A waveguide of width 4 with two bulges

x | 0 | 4 | 8 | 12 | 13 | 14 | 17 | 23 | 26 | 27 | 33 | 35 | 38
ceiling | 4 | 6 | 4 | 1 | 2 | 0 | −2 | −1 | −1 | −4 | −3 | −5 | −4
floor | 0 | −1 | −1 | −3 | −2 | −4 | −5 | −6 | −6 | −7 | −7 | −7 | −8

Two hard walls run straight between these heights, and level beyond them. Bound the eigenvalues λₙ of −∇² below the continuum.

Bounds are rounded outwards (lower ones down, upper ones up), and all levels with the potential V are rounded down. Gaps and percentages come from the printed numbers, and those over 300% keep two significant digits.

The continuum's edge is π²/16 = 0.6168503. A cross-section of width w costs at least V = π²/w², so the lowest level of −f″ + Vf is a lower bound. Trial states f(x) times the local transverse ground state instead see W = V + (π²(a² + ab + b²)/3 + (a − b)²/4)/w², where a and b are the floor's and ceiling's slopes. So every level of −f″ + Wf is an upper bound (Born–Huang).

x | w | a, b | Ww²
0 to 4 | 4 to 7 | −1/4, 1/2 | 17π²/16 + 9/64 = 10.63
4 to 8 | 7 to 5 | 0, −1/2 | 13π²/12 + 1/16 = 10.75
8 to 12 | 5 to 4 | −1/2, −3/4 | 67π²/48 + 1/64 = 13.79
12 to 13 | 4 | 1, 1 | 2π² = 19.74
13 to 14 | 4 | −2, −2 | 5π² = 49.35
14 to 17 | 4 to 3 | −1/3, −2/3 | 34π²/27 + 1/36 = 12.46
17 to 23 | 3 to 5 | −1/6, 1/6 | 109π²/108 + 1/36 = 9.989
23 to 26 | 5 | 0, 0 | π² = 9.870
26 to 27 | 5 to 3 | −1, −3 | 16π²/3 + 1 = 53.64
27 to 33 | 3 to 4 | 0, 1/6 | 109π²/108 + 1/144 = 9.968
33 to 35 | 4 to 2 | 0, −1 | 4π²/3 + 1/4 = 13.41
35 to 38 | 2 to 4 | −1/3, 1/3 | 28π²/27 + 1/9 = 10.35

At the energy edge − κ², the solution that decays on the left starts with f′/f = κ. By Sturm, a level lies lower exactly if f has a node or ends with f′/f < −κ. In unit steps, integrate with each step's least V at κ = 0.55, and with its largest W at κ = 0.45. The integration carries unrounded values.

to x | w there | least V | f′/f | largest W | f′/f
1 | 19/4 | 0.437 | 0.437 | 0.664 | 0.481
2 | 11/2 | 0.326 | 0.313 | 0.471 | 0.364
3 | 25/4 | 0.253 | 0.189 | 0.351 | 0.219
4 | 7 | 0.201 | 0.060 | 0.272 | 0.056
5 | 13/2 | 0.201 | −0.054 | 0.255 | −0.106
6 | 6 | 0.234 | −0.145 | 0.299 | −0.255
7 | 11/2 | 0.274 | −0.218 | 0.356 | −0.425
8 | 5 | 0.326 | −0.263 | 0.430 | −0.710
9 | 19/4 | 0.395 | −0.248 | 0.611 | −1.574
10 | 9/2 | 0.437 | −0.170 | 0.681 | node
11 | 17/4 | 0.487 | −0.007 | 0.764 | –
12 | 4 | 0.546 | 0.210 | 0.862 | –
13 | 4 | 0.617 | 0.407 | 1.234 | –
14 | 4 | 0.617 | 0.498 | 3.084 | –
15 | 11/3 | 0.617 | 0.532 | 0.926 | –
16 | 10/3 | 0.734 | 0.614 | 1.121 | –
17 | 3 | 0.888 | 0.723 | 1.384 | –
18 | 10/3 | 0.888 | 0.750 | 1.110 | –
19 | 11/3 | 0.734 | 0.674 | 0.899 | –
20 | 4 | 0.617 | 0.588 | 0.743 | –
21 | 13/3 | 0.526 | 0.507 | 0.624 | –
22 | 14/3 | 0.453 | 0.431 | 0.532 | –
23 | 5 | 0.395 | 0.359 | 0.459 | –
24 | 5 | 0.395 | 0.324 | 0.395 | –
25 | 5 | 0.395 | 0.306 | 0.395 | –
26 | 5 | 0.395 | 0.296 | 0.395 | –
27 | 3 | 0.395 | 0.291 | 5.960 | –
28 | 19/6 | 0.984 | 0.680 | 1.108 | –
29 | 10/3 | 0.888 | 0.740 | 0.994 | –
30 | 7/2 | 0.806 | 0.710 | 0.897 | –
31 | 11/3 | 0.734 | 0.664 | 0.814 | –
32 | 23/6 | 0.672 | 0.617 | 0.741 | –
33 | 4 | 0.617 | 0.571 | 0.678 | –
34 | 3 | 0.617 | 0.557 | 1.490 | –
35 | 2 | 1.097 | 0.819 | 3.352 | –
36 | 8/3 | 1.388 | 1.006 | 2.587 | –
37 | 10/3 | 0.888 | 0.806 | 1.455 | –
38 | 4 | 0.617 | 0.624 | 0.931 | –

The first ends above −0.55 with no node, so no level is below 0.3143. The second has a node, so λ₁ ≤ 0.4144. These and finer steps give these levels, where with V only the first is a bound:

step | levels with V | with W
1 | 0.3189, 0.5036, 0.5202 | 0.4075, 0.61281
1/4 | 0.3366, 0.5231, 0.5423 | 0.3809, 0.5847, 0.616340
1/32 | 0.3424, 0.5296, 0.5491 | 0.3740, 0.5780, 0.61253

Cutting off a lead 1.5 widths down with a Robin wall of coefficient κ leaves a tail that costs at least its threshold minus κ². So λₙ is at least the smaller of that and the cut region's n-th level, which finite elements bound by Lehmann–Goerisch. The same functions, with tails that decay at the rate κ, give upper bounds. Binding is the edge minus the upper bound.

n | κ | lower | upper | binding/edge | gap/binding
1 | 0.5008 | 0.365906 | 0.365908 | 40.7% | 0.00080%
2 | 0.2157 | 0.570270 | 0.570274 | 7.55% | 0.0086%
3 | 0.1192 | 0.602601 | 0.602614 | 2.31% | 0.091%

Neumann cuts at x = 0 and 38 leave level 4 at or above 0.8154, so exactly three levels lie below the edge. Of the binding energies of the first three, in steps of 1/32, V gives 109%, 187% and 480%, and W gives 97%, 83% and 30%.